Zero-range trimers of two identical ³⁹K bosons and one ¹⁷³Yb atom

Two identical ³⁹K bosons and one ¹⁷³Yb atom are at rest in the continuum, with orbital angular momentum L = 0. Units are such that ħ²/2m = 1 and 39/173. The ³⁹K–¹⁷³Yb and ³⁹K–³⁹K pairs have zero-range s-wave forces, which act only while the third particle's wave number q is below Λ = 1. The scattering length is a₁ = −30, −200, −1000, ∞, 1000, 100 or 10 for the first, with a₂ = −10. Enclose the trimers' energies E = −B.

Bounds and ranges are rounded outwards (lower ends down, upper ends up), with λ and each entry of Schur's maximum rounded up. Percentage excesses come from the printed bounds.

Counting levels. Below the dimer threshold, the number of levels under −B equals the number of eigenvalues above 1 of the Skorniakov–Ter-Martirosian kernel K(q, q′) on 0 < q < Λ (Birman–Schwinger). With k = ħ²/2m, a pair ij and its spectator l have kinetic energy κp² + νq², where κ = kᵢ + kⱼ and ν = kₗ + kᵢkⱼ/κ, and d(q) is the pair's inverse scattering amplitude. Passing a particle k from a pair κ to a pair κ′ contributes w/(π sin φ) times the Legendre function Q₀(z) = artanh(1/z), where sin φ = k/√(κκ′) and w counts the exchanges:
³⁹K–¹⁷³Yb has κ = 212/173 and ν ≈ 1.184, so d₁(q) = √(0.9662q² + 0.8160B) − 1/a₁;
³⁹K–³⁹K has κ = 2 and ν ≈ 0.7254, so d₂(q) = √(0.3627q² + (1/2)B) − 1/a₂;
w = 1 and sin φ ≈ 0.1840 give K₁₁ ≈ 1.730 Q₀[((212/173)q² + (212/173)q′² + B)/((78/173)qq′)]/√(d₁(q) d₁(q′));
w = √2 and sin φ ≈ 0.6388 give K₁₂ ≈ 0.7047 Q₀[(2q² + (212/173)q′² + B)/(2qq′)]/√(d₁(q) d₂(q′)).
K is symmetric, and its other blocks vanish. These decimals are rounded, and everything is calculated from the unrounded κ, ν and sin φ.

Scale invariance. At B = 1/a = 0 and without the cut-off, each block multiplies q^(is − 1/2) by 2w sinh(φs)/[s sin 2φ cosh(πs/2)], with q measured in units of √κ. At s = 0 these form the matrix [1.02319, 1.99382; 1.99382, 0], whose top eigenvalue is at most λ = 2.571. It falls to 1 at s₀ ∈ [1.06418, 1.06419], so when every a is infinite there is an Efimov tower, with energy ratios tending to exp(2π/s₀) ≈ 366.6. Since Q₀ is positive and falls as B grows, Schur's test rules out levels below −B if d(q) ≥ λq√(ν/κ) for all q < Λ. Take a₁ = −30. The worst q is Λ, so B ≤ max of κ(λΛ√(ν/κ) + 1/a)² − νΛ², that is of 6.44 and 3.48.

Sharper tests. A trace of K² or K⁴ below 1 also excludes levels. For two-sided bounds, K is interpolated at n Gauss points on each of about 6 panels (more at shallower depths). Analyticity bounds the error in the Hilbert–Schmidt norm by a δ ∝ 3⁻ⁿ, and no eigenvalue moves by more. For the lowest level:
test | B ≥ | B ≤ | its excess over the best lower bound | time
Schur's test | – | 6.44 | 25140% | <0.01 s
tr K² < 1 | – | 0.0592 | 132% | 0.07 s
tr K⁴ < 1 | – | 0.0300 | 18% | 0.08 s
n = 7, δ ≈ 0.11 | 0.00060 | 0.059 | 131% | 0.2 s
n = 10, δ ≈ 0.0041 | 0.0246 | 0.0265 | 3.9% | 0.1 s
n = 14, δ ≈ 5.1×10⁻⁵ | 0.025504 | 0.025527 | 0.045% | 0.1 s
n = 19, δ ≈ 2.1×10⁻⁷ | 0.02551555 | 0.02551574 | 0.00074% | 0.2 s
At that level K's largest eigenvalues in size are about 1.000, −0.567, 0.230, −0.137 and 0.054; all but the 1 are slack in the traces. The leading eigenvector is 64% ³⁹K–¹⁷³Yb and 36% ³⁹K–³⁹K. As the depth below threshold shrinks, the three highest eigenvalues rise (uncertified; the trace runs over all, unrounded):
depth | first | second | third | tr K²
3 | 0.0823 | 0.00081 | 1.1×10⁻⁵ | 0.009135
0.3 | 0.4894 | 0.0420 | 0.00424 | 0.3220
0.03 | 0.9746 | 0.2155 | 0.0490 | 1.323
0.003 | 1.218 | 0.4101 | 0.1378 | 2.192
0.0003 | 1.289 | 0.5143 | 0.2129 | 2.573
3×10⁻⁶ | 1.303 | 0.5476 | 0.2530 | 2.694
3×10⁻⁸ | 1.303 | 0.5482 | 0.2541 | 2.697

The spectrum, with n = 19 (14 for the last column) and up to five levels. Depths are measured from the threshold.
a₁ | threshold B | depths of the levels | any other is shallower than
−30 | 0 | [0.02551, 0.02552] | 1×10⁻⁹
−200 | 0 | [0.03348, 0.03349] | 1×10⁻⁹
−1000 | 0 | [0.03468, 0.03469] | 1×10⁻⁹
∞ | 0 | [0.03498, 0.03499] | 1×10⁻⁹
1000 | 1.225×10⁻⁶ | [0.03528, 0.03529]; [9.111×10⁻⁷, 9.112×10⁻⁷] | 1×10⁻⁹
100 | 0.0001225 | [0.03795, 0.03796]; [1.639×10⁻⁵, 1.640×10⁻⁵] | 1×10⁻⁸
10 | 0.01225 | [0.05902, 0.05903] | 1×10⁻⁶
At a₁ = −30, −200 and −1000 the trimer is Borromean, as no pair binds.